Rydberg blockade on a king's graph with vacancies (21 atoms), at detuning Δ = 0

21 atoms sit on a square grid of spacing 1 (dots are empty):
  1  2  3  4  .
  5  6  7  8  9
  . 10 11 12  .
 13  . 14 15 16
 17 18 19 20 21
A radius of 1.6 blockades 52 pairs. No such pair may be doubly excited. In units of half the Rabi frequency, H = −Σ σˣᵢ − Δk on the allowed configurations, where k counts excited atoms and Δ = 0. Bound the lowest energy E₀.

Bounds, including those on Hψ/ψ, ⟨k⟩ and the cliques' levels, are rounded outwards (lower ones down, upper ones up). Widths come from the printed bounds.

Keeping the blockade only inside the cliques {1,2,5,6}, {3,4,7,8}, {9,12}, {10,11,14}, {13,17,18}, {15,16,20,21}, {19} enlarges the space, which can only lower the energy. Each clique is then a superatom whose drive grows as √size, with lowest level −√4 = −2, −√3 > −1.733, −√2 > −1.415 and −√1 = −1, so E₀ ≥ −3×2 − 2×1.733 − 1.415 − 1 = −11.881.

Off-diagonal elements are ≤ 0, so E₀ ≥ min Hψ/ψ for any ψ > 0 (Barta). The N(k) configurations with k excitations leave at most F(k) atoms free to be excited. Take ψ = 0.58ᵏ. Then Hψ/ψ (last column) is lowest for an excited set that leaves the most free:
k | N | such a set | its free atoms | F | −k/0.58 − 0.58F ≥
0 | 1 | {} | {1…21} | 21 | −12.18
1 | 21 | {17} | {1…12,14,15,16,19,20,21} | 18 | −12.17
2 | 158 | {1,17} | {3,4,7…12,14,15,16,19,20,21} | 14 | −11.57
3 | 539 | {17,19,21} | {1…12} | 12 | −12.14
4 | 861 | {1,3,9,17} | {10,11,14,15,16,19,20,21} | 8 | −11.54
5 | 592 | {1,3,9,10,17} | {15,16,19,20,21} | 5 | −11.53
6 | 155 | {1,3,9,10,17,19} | {16,21} | 2 | −11.51
7 | 13 | {1,3,9,10,16,17,19} | {} | 0 | −12.07
So this ψ gives E₀ ≥ −12.18. From above, ψ = 0.5ᵏ weights the rows by N×0.25ᵏ ≈ 1, 5.25, 9.88, 8.42, 3.36, 0.578, 0.0378, 0.000793. The unrounded weights give ⟨k⟩ ≥ 2.343, so E₀ ≤ −(2/0.5)⟨k⟩ ≤ −9.37.

Now let ψ be any function of k. Barta gives E₀ ≥ −11.76 if every ratio r(k) = ψ(k+1)/ψ(k) has F(k)r(k) ≤ 11.76 − k/r(k−1). Rounding each down:
  r(0) = 11.76/21 → 0.56
  r(1) = (11.76 − 1/0.56)/18 → 0.5541
  r(2) = (11.76 − 2/0.5541)/14 → 0.5821
  r(3) = (11.76 − 3/0.5821)/12 → 0.5505
  r(4) = (11.76 − 4/0.5505)/8 → 0.5617
  r(5) = (11.76 − 5/0.5617)/5 → 0.5716
  r(6) = (11.76 − 6/0.5716)/2 → 0.6315
and finally 11.76 − 7/0.6315 ≈ 0.68 ≥ 0. This is a tridiagonal eigenproblem with squared off-diagonals (k+1)F(k) = 21, 36, 42, 48, 40, 30, 14. Rayleigh's upper bound replaces F(k) by its mean (k+1)N(k+1)/N(k), giving 21, 2²×158/21 ≈ 30.1, 3²×539/158 ≈ 30.7, 4²×861/539 ≈ 25.6, 5²×592/861 ≈ 17.2, 6²×155/592 ≈ 9.43, 7²×13/155 ≈ 4.11.

Barta's and Rayleigh's bounds, each optimized separately, with parameters counted after symmetry and widths relative to the 9.6568 that driving provably gains:
  ψ(k), from the two tridiagonal eigenvalues (7 parameters): [−11.7569, −9.3959], 24%
  a factor per excited atom (21 parameters, 0.1 s): [−11.3020, −9.6169], 17%
  × a function of k (27 parameters, 0.2 s): [−10.6842, −9.6260], 11%
  × a factor per free atom (45 parameters, 0.7 s): [−9.8624, −9.6540], 2.2%
  × pair factors at distance 2 in the blockade graph (101 parameters, 6 s): [−9.7600, −9.6553], 1.1%
  eigenvector (all 2340 configurations): [−9.6569, −9.6568]

Elsewhere ψ(k) gives [−4.49, −4.10] at Δ = −4, [−20.17, −16.54] at Δ = 2 and [−140.71, −140.20] at Δ = 20. For large Δ the ends approach −7Δ − 14/Δ and −7Δ − 4.11/Δ.